Closed-walk bounds for the Γ-matrix Kitaev model on a planar tiling (3.4.3.4; 3.4.8.4; 4.8.4.8), K = (1, 1, 1)

Spins 3/2, each with five anticommuting Hermitian matrices Γ that square to 1, sit on an infinite planar tiling with the polygons (3.4.3.4; 3.4.8.4; 4.8.4.8) around its vertices. Its 2D cell has ten sites (A1, A2, B1 to B4, C1 to C4), and B3(0,−1) is B3 shifted by (0,−1) cells. Each cell's 20 bonds form three symmetry classes:
class 1, K₁ = 1: A1–B1, A1–B2, A1–B3(0,−1), A1–B4(0,−1), A2–B1, A2–B2(1,0), A2–B3, A2–B4(1,0) (making a connected net)
class 2, K₂ = 1: B1–C1, B1–C3, B2–C3, B2–C4, B3–C1, B3–C2, B4–C2, B4–C4 (making octagons)
class 3, K₃ = 1: C1–C2, C1–C3, C2–C4, C3–C4 (making squares)
A site uses a different Γ for each of its bonds in H = Σ K ΓᵢΓⱼ. Bound the ground-state energy per site, e, without assuming a flux sector.

Bounds are rounded outwards (lower ones down, upper ones up), and any percentage after “over” down. Gaps come from the printed bounds.

Kitaev's mapping turns H into free Majorana fermions with conserved bond signs uᵢⱼ = −uⱼᵢ = ±1. For the best signs, e = −⟨|ε|⟩/2, averaged over the eigenvalues ε of Mᵢⱼ = iKuᵢⱼ. Row sums show |ε| ≤ 4. The moments μₙ = ⟨εⁿ⟩ count closed walks, and odd loops cancel against their reverses. Let w₁, w₂, w₃, w₄, w₅, w₆ be the mean product of iu around these loops, from −1 (π flux) to 1:
w₁: A1–B1–C3–B2, four squares a cell
w₂: C1–C2–C4–C3, one square a cell
w₃: A1–B1–C1–C2–C4–B2, four hexagons a cell
w₄: A1–B1–C1–C3–C4–B2, four hexagons a cell
w₅: B1–C1–C2–C4–B2–C3, four hexagons a cell
w₆: B2–C3–C1–B3–C2–C4, two hexagons a cell
With ΣK² = 4 at A1, 4 at B1 and 4 at C1,
  μ₂ = 4
  μ₄ = 28 + (16/5)w₁ + (4/5)w₂
  μ₆ = 1148/5 + (288/5)w₁ + (72/5)w₂ + (24/5)w₃ + (24/5)w₄ + (24/5)w₅ + (12/5)w₆
  μ₈ = 10192/5 + (3968/5)w₁ + (976/5)w₂ + (576/5)w₃ + (512/5)w₄ + (512/5)w₅ + (256/5)w₆ + (552/5)v
where −1 ≤ v ≤ 1 averages the 59 further loops a cell that 8 steps can trace.

Cauchy–Schwarz gives e ≥ −√μ₂/2 ≥ −1.0000. An even polynomial that touches t = |ε| from above at 3/2 and 3 uses more:
  8019 + 6075t² − 432t⁴ + 16t⁶ − 13122t = (2t − 3)²(t − 3)²(99 + 36t + 4t²) ≥ 0.
Averaging gives 13122⟨|ε|⟩ ≤ 119483/5 − (2304/5)w₁ − (576/5)w₂ + (384/5)w₃ + (384/5)w₄ + (384/5)w₅ + (192/5)w₆, which is at most 123707/5, at w₁ = −1, w₂ = −1, w₃ = 1, w₄ = 1, w₅ = 1 and w₆ = 1. So e ≥ −123707/131220 > −0.9428.

For a trial sector, take u = 1 along each bond as listed, but −1 on A1–B2, A1–B4(0,−1), A2–B4(1,0), B1–C1 and C3–C4, repeated in every cell. Then w₁ = −1, w₂ = −1, w₃ = −1, w₄ = 1, w₅ = 1 and w₆ = 1, and this sector has μ₄ = 24 and μ₆ = 824/5. Hölder's inequality gives e ≤ −√(μ₂³/μ₄)/2 ≤ −0.8164, and polynomials under |ε| of degree 8, 12 and 60 give −0.8912, −0.9046 and −0.9191. An uncertified band sum is −0.9191.

Any even polynomial above |ε| on [0, 4] bounds e from below once every loop is given its worst flux. A linear program picks one of each degree, and Sturm's theorem checks it. An entry keeps the bound of an earlier polynomial, of the same or a lower degree, where that is higher. The last two columns describe the uncertified optimum, and like the gap they use the loop relations.
degree | loop types | e ≥ | with loop relations | relative gap to −0.9191 | touches at t | w₁, w₂, w₃, w₄
2 | 0 | −1.0000 | −1.0000 | 8.8% | 2.0 | –
4 | 2 | −0.9701 | −0.9701 | 5.5% | 1.8, 4.0 | −1, −1
6 | 6 | −0.9415 | −0.9312 | 1.3% | 1.2, 2.7 | −1, −1, −1, 1
8 | 20 | −0.9415 | −0.9291 | 1.1% | 1.2, 2.6, 4.0 | −1, −1, −1, 1
10 | 33 | −0.9404 | −0.9232 | 0.45% | 1.0, 2.1, 2.8 | −0.97, −0.97, −0.97, 1
12 | 89 | −0.9404 | −0.9220 | 0.32% | 0.9, 1.8, 2.8, 4.0 | −1, −1, −1, 1
14 | 310 | −0.9404 | −0.9205 | 0.15% | 0.8, 1.7, 2.7, 3.0 | −0.99, −0.99, −0.99, 1
Loops of types 1 and 3 merge into one of type 5, whose sign is their product. That relation requires −w₁ + w₃ + w₅ ≤ 1. Without the relations, the optimum at degree 6 has w₁ = −1, w₃ = 1 and w₅ = 1, which makes the left side 3.

The best lower bound is the table's entry for degree 14 with loop relations, from a separate polynomial that isn't printed. So −0.9205 ≤ e ≤ −0.9191. At degree 14 with the loop relations, w₁ ≥ −0.91 would force e ≥ −0.9190, so over 95% of those squares have π flux; and w₂ ≥ −0.81 would force e ≥ −0.9189, so over 90% of those squares have π flux; and w₃ ≥ −0.81 would force e ≥ −0.9189, so over 90% of those hexagons have π flux. Only w₁, w₂ and w₃ were tested in this way.